Ground-state energy of a 3:2 mixture of vortices with Z = 1 and 3 in 2 dimensions

Classical vortices of the species P and Q, with charges Z = 1 and 3, fill a plane in the proportions 3:2. The pair energy is −Z_i Z_j ln r. A rigid background of charge density −1 neutralizes them, so a formula unit takes the area 9. Bound E₀, the infimum of the energy per formula unit P₃Q₂ over all periodic arrangements, with any cell.

Bounds are rounded outwards (lower ones down, upper ones up). Gaps and other differences come from the printed bounds.

Spread each charge over a disc of radius a. That can only lower the repulsions, and the smeared system's field energy is nonnegative. Undoing the self-energy and the change in the background's attraction leaves (Z²/2)(ln a − 1/4) − πZa²/4 per particle (Onsager, Lieb and Narnhofer). With one radius for all, the best area is ΣZ²/ΣZ = 21/9, so a = 0.8618 and E₀ ≥ −9.437 (bounds use the unrounded a). It's better to let each cover just the background that it neutralizes, which gives Z²(½ ln a − 3/8):
species | a | bound per particle | number
P | 0.56419 | −0.661183 | 3
Q | 0.97721 | −3.478765 | 2
The sum is E₀ ≥ −8.9411.

Neutral crystals can coexist as thick slabs, and their energies add. The table gives Ewald energies per particle. It has the pure crystals and the best compounds tried (overall or for this composition), whose free parameters are tuned within a range.
formula | structure type | if unmixed | change | value, at most
P | triangular | – | – | −0.6605587
Q | triangular | – | – | −3.4731507
PQ | checkerboard | −2.0668547 | 0.0035 | −2.0633247
PQ₂ | double rows (b/a = 3.78) | −2.5356200 | 0.0037 | −2.5319360
P₂Q | double rows (b/a = 2.75) | −1.5980894 | −0.00034 | −1.5984320
P₄Q | squares in squares | −1.2230771 | 0.0028 | −1.2203009
The lowest combination with the right composition is (1/2) Q + (3/2) P₂Q, with E ≤ −8.92951. Here P₂Q is c2mm with a = 1.907 and b/a = 2.75, P at (0, 0.289), Q at (0, 0). This state is 0.01159 above the better smearing bound. Overlaps account (from unrounded values) for 4.3% (P–P), 6.4% (P–Q) and 3.3% (Q–Q), and field energy for the rest.

More generally, replace each pair energy by a smooth h_ij(r) that is no larger. If the matrix of Fourier transforms ĥ_ij(k) is positive semidefinite, the sum of h over all pairs and self-pairs is a sum of squares over k, so keeping k = 0 alone gives E₀ ≥ [Σ n_i n_j ∫(h_ij − v_ij)/9 − Σ n_i h_ii(0)]/2, where n = 3, 2 and v_ij is the true pair energy. A semidefinite program takes h_ij as a Gaussian-smoothed pair energy plus a polynomial in r² times a Gaussian, and interval arithmetic verifies it. Its dual is the relaxed optimum, a set of neighbour shells (uncertified, and counted only above 0.02 neighbours) that no crystal need have. The uniform discs aren't among these functions, which is why a low degree can do worse. The table has the nearest shell of each kind of pair. Gaps are relative to ΣZ² = 21, the coupling of a formula unit.
method | P around P | Q around P | Q around Q | lower bound | gap | seconds (per Gaussian width)
one radius | – | – | – | −9.437 | 2.4% | –
own radii | – | – | – | −8.9411 | 0.055% | –
degree 3 | 5.17 at 1.12 | 1.55 at 1.51 | 5.39 at 1.92 | −8.9754 | 0.22% | 0.2
degree 7 | 2.62 at 1.07 | 2.7 at 1.48 | 3.41 at 1.88 | −8.93743 | 0.038% | 0.3
degree 15 | 2.07 at 1.07 | 3.01 at 1.47 | 2.93 at 1.88 | −8.93266 | 0.015% | 0.6
degree 25 | 2.03 at 1.07 | 3.04 at 1.47 | 2.91 at 1.88 | −8.93260 | 0.015% | 1.0
So −8.93260 ≤ E₀ ≤ −8.92951. For comparison, Q has 6 Q around Q at 1.86; P₂Q has 2 P around P at 1.04, 2 Q around P at 1.46 and 2 Q around Q at 1.91.

Do the species mix? For one species with Z = 1 at density 1, the same method proves an energy ε of at least −0.6605588 per particle. By scaling, a fully separated state, whatever its crystals, has E ≥ Σ n Z²(ε + ¼ ln Z) ≥ −8.92798, and the pure crystals above give E ≤ −8.92797. The combination above is lower, so mixing saves between 0.00153 and 0.00463 per formula unit.